Lower bounds from smaller clusters, for a trion on a neutral donor with hole mass 5 and electron masses 5, 1.5 and 1

Five point charges move in continuous three-dimensional space, with H = Σ pᵢ²/2mᵢ + Σᵢ<ⱼ qᵢqⱼ/rᵢⱼ and ħ = 1. Particles 1 to 5 have charges +1, +1, −1, −1, −1 and masses ∞, 5, 5, 1.5, 1. E is the bottom of the spectrum. Labels such as 13 name groups of particles. Bound E by splitting H.

Bounds are rounded outwards (lower ones down, upper ones up). Gaps, and percentages of them, come from the printed numbers.

If H is split into pieces, E is at least the sum of their ground energies. An attraction −g/r with kinetic energy νk²/2, where the momentum k is conjugate to the separation, has the ground energy −g²/(2ν). An isolated pair has ν = 1/mᵢ + 1/mⱼ:
attracting pairs | g | ν | energy alone
13 | 1 | 0.2 | −2.5
14 | 1 | 2/3 | −0.75
15 | 1 | 1 | −0.5
23 | 1 | 0.4 | −1.25
24 | 1 | 13/15 | −15/26
25 | 1 | 1.2 | −5/12

Drop the repulsions (12, 34, 35, 45) and divide each particle's kinetic energy equally among its attractions. Rounded down, the pairs get ν₁₃ = 0.1; ν₁₄ = 1/3; ν₁₅ = 0.5; ν₂₃ = 1/6; ν₂₄ = 0.4; ν₂₅ = 17/30, so E ≥ −½[1/0.1 + 1/(1/3) + 1/0.5 + 1/(1/6) + 1/0.4 + 1/(17/30)] ≥ −12.633. Better, particle 2 gives all to 23; 3 gives all to 13; 4 gives 0.5 to 14 and 0.5 to 24; 5 gives 0.5 to 15 and 0.5 to 25. Then ν₁₃ = ν₂₃ = 0.2; ν₁₄ = ν₂₄ = 1/3; ν₁₅ = ν₂₅ = 0.5, and E ≥ −½[2 × 1/0.2 + 2 × 1/(1/3) + 2 × 1/0.5] = −10.000.

Any combination Σcₙpₙ with cⱼ − cᵢ = 1 (and c₁ = 0) is conjugate to the separation of i and j. A semidefinite program picks
k₁₃ = 0.29p₂ + p₃ + 0.09p₄ + 0.09p₅, ν₁₃ = 0.1756
k₁₄ = 0.1p₂ + 0.02p₃ + p₄ + 0.03p₅, ν₁₄ = 0.402
k₁₅ = 0.05p₂ + 0.01p₃ + 0.02p₄ + p₅, ν₁₅ = 0.555
k₂₃ = −0.71p₂ + 0.29p₃ − 0.17p₄ − 0.16p₅, ν₂₃ = 0.276
k₂₄ = −0.25p₂ − 0.03p₃ + 0.75p₄ − 0.05p₅, ν₂₄ = 0.44
k₂₅ = −0.14p₂ − 0.02p₃ − 0.03p₄ + 0.86p₅, ν₂₅ = 0.584
To three decimals, Σνk² is 0.198p₂² + 0.2p₃² + 0.66p₄² + 0.997p₅² − 0.003p₂·p₄ + 0.002p₃·p₄ − 0.001p₃·p₅ + 0.001p₄·p₅, and twice the kinetic energy is 0.2p₂² + 0.2p₃² + 0.667p₄² + p₅². Unrounded, the latter minus the former is positive semidefinite. So E ≥ −½[1/0.1756 + 1/0.402 + 1/0.555 + 1/0.276 + 1/0.44 + 1/0.584] ≥ −8.797.

A triple can also keep part of a repulsion. Each takes a positive part of the kinetic form, which fixes its three ν (rounded here, with their shares of the isolated values; the rest of each is spent in triples that lack that pair). Its energy is at least inf (hφ)/φ for its Hamiltonian h and any φ > 0 (Barta). Here log φ is a polynomial of 255 terms in compactified distances, and Bernstein expansions verify the infimum. With optimized shares:
134: potential −0.29/r₁₃ − 0.73/r₁₄ + 0.7/r₃₄, with ν₁₃ = 0.05338 (27%), ν₁₄ = 0.33822 (51%), ν₃₄ = 0.28370 (33%). Its pair 14 alone would have −0.7878, and the triple is above −0.7958.
135: potential −0.25/r₁₃ − 0.81/r₁₅ + 0.78/r₃₅, with ν₁₃ = 0.04604 (23%), ν₁₅ = 0.48333 (48%), ν₃₅ = 0.39451 (33%). Its pair 13 alone would have −0.6788, and the triple is above −0.6949.
145: potential −0.11/r₁₄ − 0.15/r₁₅ + 0.23/r₄₅, with ν₁₄ = 0.05502 (8.3%), ν₁₅ = 0.10230 (10%), ν₄₅ = 0.30571 (18%). Its pair 15 alone would have −0.1100, and the triple is above −0.1256.
234: potential −0.18/r₂₃ − 0.29/r₂₄ + 0.3/r₃₄, with ν₂₃ = 0.06698 (17%), ν₂₄ = 0.17385 (20%), ν₃₄ = 0.02723 (3.1%). Its pair 24 alone would have −0.2419, and the triple is above −0.2449.
235: potential −0.1/r₂₃ − 0.22/r₂₅ + 0.22/r₃₅, with ν₂₃ = 0.03428 (8.6%), ν₂₅ = 0.16583 (14%), ν₃₅ = 0.04932 (4.1%). Its pair 25 alone would have −0.1459, and the triple is above −0.1487.
245: potential −0.54/r₂₄ − 0.74/r₂₅ + 0.77/r₄₅, with ν₂₄ = 0.2727 (31%), ν₂₅ = 0.5121 (43%), ν₄₅ = 0.0750 (4.5%). Its pair 24 alone would have −0.5347, and the triple is above −0.5395.
123: potential −0.46/r₁₃ − 0.72/r₂₃ + 0.76/r₁₂, with ν₁₃ = 0.09832 (49%), ν₂₃ = 0.24088 (60%), ν₁₂ = 0.03141 (16%). Its pair 13 alone would have −1.076, and the triple is above −1.0888.
124: potential −0.16/r₁₄ − 0.17/r₂₄ + 0.2/r₁₂, with ν₁₄ = 0.1094 (16%), ν₂₄ = 0.1214 (14%), ν₁₂ = 0.0003 (0.15%). Its pair 24 alone would have −0.1190, and the triple is above −0.1205.
125: potential −0.04/r₁₅ − 0.04/r₂₅ + 0.04/r₁₂, with ν₁₅ = 0.03913 (3.9%), ν₂₅ = 0.03941 (3.3%), ν₁₂ < 0.00001. Its pair 15 alone would have −0.0204, and the triple is above −0.0246.
So E ≥ −0.7958 − 0.6949 − 0.1256 − 0.2449 − 0.1487 − 0.5395 − 1.0888 − 0.1205 − 0.0246 ≥ −3.784.

From above, the separately calculated fragments 245 + 13 give E ≤ −3.076, which 300 correlated Gaussians don't improve. Relative to that energy:
pieces | E ≥ | gap | seconds
pairs, equal shares | −12.633 | 311% | –
pairs, tuned shares | −10.000 | 225% | –
pairs, mixed momenta | −8.797 | 186% | 0.04
triples | −3.784 | 23% | 280
Thus −3.784 ≤ E ≤ −3.076, from the row for triples. Triples close 88% of the gap that pairs leave.

The rest is uncertified. The triples' own trial energies add up to −3.718, so up to about 9.3% of their gap comes from bounding them, and the rest from the splitting. With the repulsions dropped, the best triples would give about −8.46. The last column is the loss, relative to |E|, of the best splitting without that triple and its copies.
triple | loss without it
134 | 15%
135 | 10%
145 | 0.92%
234 | 4.1%
235 | 1.8%
245 | 8.6%
123 | 35%
124 | 2.0%
125 | under 0.5%